Pairing the squares of a quadratic Hamiltonian

A particle in the plane has coordinates x, y and momenta p, q, with [x, p] = [y, q] = i. Find the lowest energy E₀ of H = (p − 2y)² + (3x + q)² + (x + 2y)² + (3x + y − p)².

E₀ is rounded down, and the product state's energy is rounded up. Percentages come from the rounded numbers as printed.

Number the squared operators in order, with [Lⱼ, Lₖ] = icⱼₖ. Then Lⱼ² + Lₖ² ≥ |cⱼₖ|, the difference being (Lⱼ ± iLₖ)†(Lⱼ ± iLₖ). The pairings give
  c₁₂ = −3 − 2 = −5 and c₃₄ = −1: H ≥ 6
  c₁₃ = −1 and c₄₂ = 3 + 1 = 4: H ≥ 5
  c₁₄ = −3 and c₂₃ = −2: H ≥ 5

Rotating L₂, L₃ and L₄ keeps H, and turns the first pairing's bound into n·(e ± b) for any unit vector n, where e and b are the two columns above. A rotation of all four makes two pairs that commute with each other, so the best n is sharp. Here e + b = (−6, 3, −5) and e − b = (−4, −5, −1), with squared lengths 70 and 42. So E₀ = √70 > 8.3666.

With symmetrized products, H = 19x² + 10xy − 6xp + 6xq + 9y² − 6yp + 2p² + q². The best centred product state has √(19·2 − 3²) + √(9·1) = 3 + √29 < 8.3852, which is 0.22% too high, while the best plain pairing, 6, is 28% too low.